Bound states of a network with three attractive vertices and four leads

The wires are AB, AC, CD, CE, CF, DG, FJ, GI, IJ, JK of length 1; EH of length 2. Half-infinite leads start at B (two of them), D and F. A continuous ψ has the energy ∫ψ′² + Σαψ(vertex)², with α = −3 at E, G and I; α = 0 at B, C, D, F, H and K; α = 2 at A and J. Count the levels λ = −κ² below the continuum, and bound them.

Bounds on λ and κ are rounded outwards (lower ones down, upper ones up), and for the supersolution κ coth κℓ is rounded down and κ/sinh κℓ up. Percentages and factors come from the printed bounds, and are rounded up.

For given vertex values, named after the vertices, the least energy is approached with ψ linear on the wires and nearly constant on the leads:

4A² + B² + 4C² + 2D² − 3E²/2 + 2F² − G² + H²/2 − I² + 5J² + K² − 2AB − 2AC − 2CD − 2CE − 2CF − 2DG − EH − 2FJ − 2GI − 2IJ − 2JK
= (B − A)² + 3(A − C/3)² + (1/2)(H − E)² − 2(E + C/2)² + (K − J)² + (25/6)(C − 6D/25 − 6F/25)² + (44/25)(D − 3F/22 − 25G/44)² + (19/11)(F − 3G/38 − 11J/19)² − (30/19)(G + 19I/30 + J/20)² − (11/30)(I + 57J/22)² + (259/44)J².

With three negative squares, there are exactly three negative levels.

Cutting every wire at its midpoint lowers all levels, and forcing ψ = 0 at a vertex's neighbours raises the lowest. Either way, each attractive vertex is left at the centre of a star, whose κ solves one equation.

vertex | cut star | pinned star
E | κ[tanh(κ/2) + tanh(κ)] = 3, κ ≤ 1.803 | κ[coth(κ) + coth(2κ)] = 3, κ ≥ 1.4
G, I | κ[2 tanh(κ/2)] = 3, κ ≤ 1.981 | κ[2 coth(κ)] = 3, κ ≥ 1.28

So −3.93 ≤ λ₁ ≤ −1.96.

For given vertex values, the least energy plus κ²∫ψ² is a quadratic form. Its matrix Q has the diagonal α + κ×(leads) + Σκ coth κℓ and the off-diagonals −κ/sinh κℓ. At κ = 1.74, (κ coth κℓ, κ/sinh κℓ) is (1.850, 0.631) for ℓ = 1; (1.743, 0.108) for ℓ = 2. Rounded down and applied to (1, 1, 1, 7, 2, 1, 56, 1, 55, 5, 2), Q gives

A: 5.700×1 − 0.631×(1 + 1) = 4.438
B: 5.330×1 − 0.631×1 = 4.699
C: 7.400×1 − 0.631×(1 + 7 + 2 + 1) = 0.459
D: 5.440×7 − 0.631×(1 + 56) = 2.113
E: 0.593×2 − 0.631×1 − 0.108×1 = 0.447
F: 5.440×1 − 0.631×(1 + 5) = 1.654
G: 0.700×56 − 0.631×(7 + 55) = 0.078
H: 1.743×1 − 0.108×2 = 1.527
I: 0.700×55 − 0.631×(56 + 5) = 0.009
J: 7.550×5 − 0.631×(1 + 55 + 2) = 1.152
K: 1.850×2 − 0.631×5 = 0.545

Such a positive vector with no negative row (a supersolution) makes Q positive semidefinite, so λ₁ ≥ −3.0276. In general Q has one negative pivot for each level below −κ². Take the pivots from A to K.

At κ = 1.737 they are 5.70, 5.25, 7.32, 5.38, 0.533, 5.37, 0.622, 1.72, 0.056, 0.321, 0.608, and at 1.736 the negative one is J's −0.26, so −3.0172 ≤ λ₁ ≤ −3.0136.
At κ = 1.463 they are 5.26, 4.46, 6.42, 4.64, 0.019, 4.29, 0.138, −0.034, 6.55, 6.94, 1.55, and at 1.462 the negative ones are H's −0.23 and I's −1.6, so −2.1404 ≤ λ₂ ≤ −2.1374.
At κ = 0.702 they are 4.32, 2.37, 4.42, 2.83, −1.25, 2.85, −0.980, 0.899, 0.186, 0.755, 0.033, and at 0.701 the negative ones are E's −1.3, G's −0.98 and K's −0.033, so −0.4929 ≤ λ₃ ≤ −0.4914.

Against those upper bounds, κ² of the deepest cut stars overstates the binding energies by at most 31%, 84% and a factor of 6.7, and the supersolution, with κ set just above the numerical ground state's, overstates the first by at most 0.47%.